Certifying the spin gap of a C₁₂H₁₀ non-Kekulé diradical with two squares in the Pariser–Parr–Pople model

The molecule is C₁₂H₁₀, with the SMILES [CH2]C(=C)C=C1C2=C(C=C2[CH2])C1=C. Its 12 carbons, numbered in that order, have one π orbital each, and the 13 bonds are 1–2–3, 4–5–…–10, 11–12, 2–4, 5–11, 6–9 and 7–11. The Hamiltonian is H = −t Σ hᵢⱼ + U Σ nᵢ↑nᵢ↓ + Σ Vᵢⱼ(nᵢ − 1)(nⱼ − 1), where hᵢⱼ = Σσ (c†ᵢσ cⱼσ + h.c.) hops along a bond. Here t = 2.4 eV and U = 11.13 eV. The geometry is idealized as flat, with bonds of 1.4 Å, regular rings, radial bonds from the rings and 120° angles in the chains; 1–2–4–5 and 2–4–5–11 are trans. The last sum has each pair of atoms once. At r Å apart, Vᵢⱼ is the Mataga–Nishimoto form U/(1 + Ur/14.4) rounded to 0.01 eV, which at the shortest distances gives 5.35 eV at 1.40 Å, 4.40 eV at 1.98 Å and 3.87 eV at 2.425 Å.

For 12 π electrons in this finite lattice model, E(S) is the lowest energy with total spin S. Which spin lies lowest, and by how much?

Bounds are rounded outwards (lower ones down, upper ones up). Gaps and ratios come from the rounded numbers.

The Hückel levels are ±6.217, ±4.395, ±3.449, ±1.910, ±1.171 and 0 (twice) eV, so 12 free electrons leave an open shell, with two in the two orbitals at 0 eV. That level is spanned by |1⟩ − |3⟩ and |1⟩ − |4⟩ + |6⟩ − |8⟩. Atoms 1, 3, 4, 6, 8, 10 and 11 form one sublattice, against five in the other, so Ovchinnikov's rule suggests S = 1. The table has the first four of the seven possible spins.

S | multiplets | free electrons | E(S) ≤ (Lanczos vector)
0 | 226,512 | −34.28 | −20.628
1 | 382,239 | −34.28 | −20.962
2 | 196,625 | −31.94 | −19.583
3 | 44,044 | −28.12 | −17.379

The trial states suggest Δ = E(0) − E(1) ≈ 0.334 eV, but a positive lower bound on Δ needs a lower bound on E(0) above −20.962 eV. We minimize ⟨H⟩ over moments for which ⟨A†B⟩ is a positive semidefinite matrix, and verify the dual solution in interval arithmetic. The sector enters as ⟨A†Z⟩ = 0 for Z = Σnᵢ − 12 and the total Sᶻ − S and S⁺, which annihilate a multiplet's top state. Moments are averaged over particle–hole conjugation. Rung 0 draws A and B from 1, cᵢσ, nᵢ, nᵢ↑nᵢ↓, cᵢ↑cᵢ↓ and the spins Sᵢ, and each later rung adds a family, all together with adjoints, spin-rotated images and i ↔ j.

rung | added | moments | seconds | E(0) ≥ | E(1) ≥ | Δ ≥ | Δ ≤
0 | – | 311 and 552 | 0.4 | −34.283 | −34.283 | −13.321 | 13.655
1 | nᵢ↓cᵢ↑ on the 12 atoms | 408 and 750 | 0.6 | −24.972 | −24.536 | −4.010 | 3.908
2 | c†ᵢσ cⱼσ′ and cᵢσ cⱼσ′ on the 13 bonds | 934 and 1984 | 6.3 | −23.452 | −23.030 | −2.490 | 2.402
3 | Sᶻᵢcⱼ↑ + S⁻ᵢcⱼ↓ on the 13 bonds | 1310 and 2736 | 12 | −22.193 | −22.049 | −1.231 | 1.421
4 | nᵢcⱼ↑ on the 13 bonds | 1918 and 3968 | 36 | −21.903 | −21.769 | −0.941 | 1.141

No rung proves Δ > 0: the last leaves 1.275 eV between the bounds on E(0), which is 3.8 times the expected gap. The differences of each rung's two lower bounds, −0.436, −0.422, −0.144 and −0.134 eV from rung 1 on, are only estimates, and rungs 1, 2, 3 and 4 have the sign opposite to the trial states'.

Fixing Sᶻ = 0 alone could never prove this order, since the triplet has such a component too. At rung 2 the bound with no condition on the spin is −23.486 eV, against −23.452 eV for S = 0.

Some uncertified moments at rung 4, beside the trial states', are:

moment | S = 0, optimum | S = 0, trial | S = 1, optimum | S = 1, trial
⟨Sᶻ₁⟩ | 0.000 | 0.000 | 0.313 | 0.342
⟨Sᶻ₂⟩ | 0.000 | 0.000 | −0.083 | −0.111
⟨Sᶻ₃⟩ | 0.000 | 0.000 | 0.312 | 0.339
⟨Sᶻ₄⟩ | 0.000 | 0.000 | 0.163 | 0.215
⟨Sᶻ₅⟩ | 0.000 | 0.000 | −0.040 | −0.097
⟨Sᶻ₆⟩ | 0.000 | 0.000 | 0.140 | 0.199
⟨Sᶻ₇⟩ | 0.000 | 0.000 | −0.021 | −0.078
⟨Sᶻ₈⟩ | 0.000 | 0.000 | 0.147 | 0.185
⟨h₁₂⟩ | 1.080 | 1.174 | 1.080 | 1.104
⟨h₂₃⟩ | 1.083 | 1.195 | 1.084 | 1.113
⟨h₂₄⟩ | 0.908 | 0.562 | 0.901 | 0.832
⟨h₄₅⟩ | 1.193 | 1.422 | 1.159 | 1.166
⟨h₅₆⟩ | 0.943 | 0.712 | 0.976 | 0.990
⟨h₅,₁₁⟩ | 0.700 | 0.612 | 0.694 | 0.621
⟨h₆₇⟩ | 0.761 | 0.851 | 0.737 | 0.724
⟨h₆₉⟩ | 0.738 | 0.676 | 0.738 | 0.656
electrons per orbital at −1.910 | 1.817 | 1.776 | 1.801 | 1.790
electrons per orbital at −1.171 | 1.695 | 1.697 | 1.679 | 1.721
electrons per orbital at 0.000 | 1.000 | 1.000 | 1.000 | 1.000
electrons per orbital at 1.171 | 0.305 | 0.303 | 0.321 | 0.279

For the plain Hubbard model on the same graph, in units of t, the first rungs give these lower bounds on Δ.

model | E(1) ≤ | E(0) ≤ | difference | rung 1 | rung 2
Hubbard, U = 1t | −11.741 | −11.641 | 0.100 | −0.342 | −0.320
Hubbard, U = 2t | −9.660 | −9.524 | 0.136 | −0.733 | −0.683
Hubbard, U = 4t | −6.741 | −6.621 | 0.120 | −1.269 | −1.176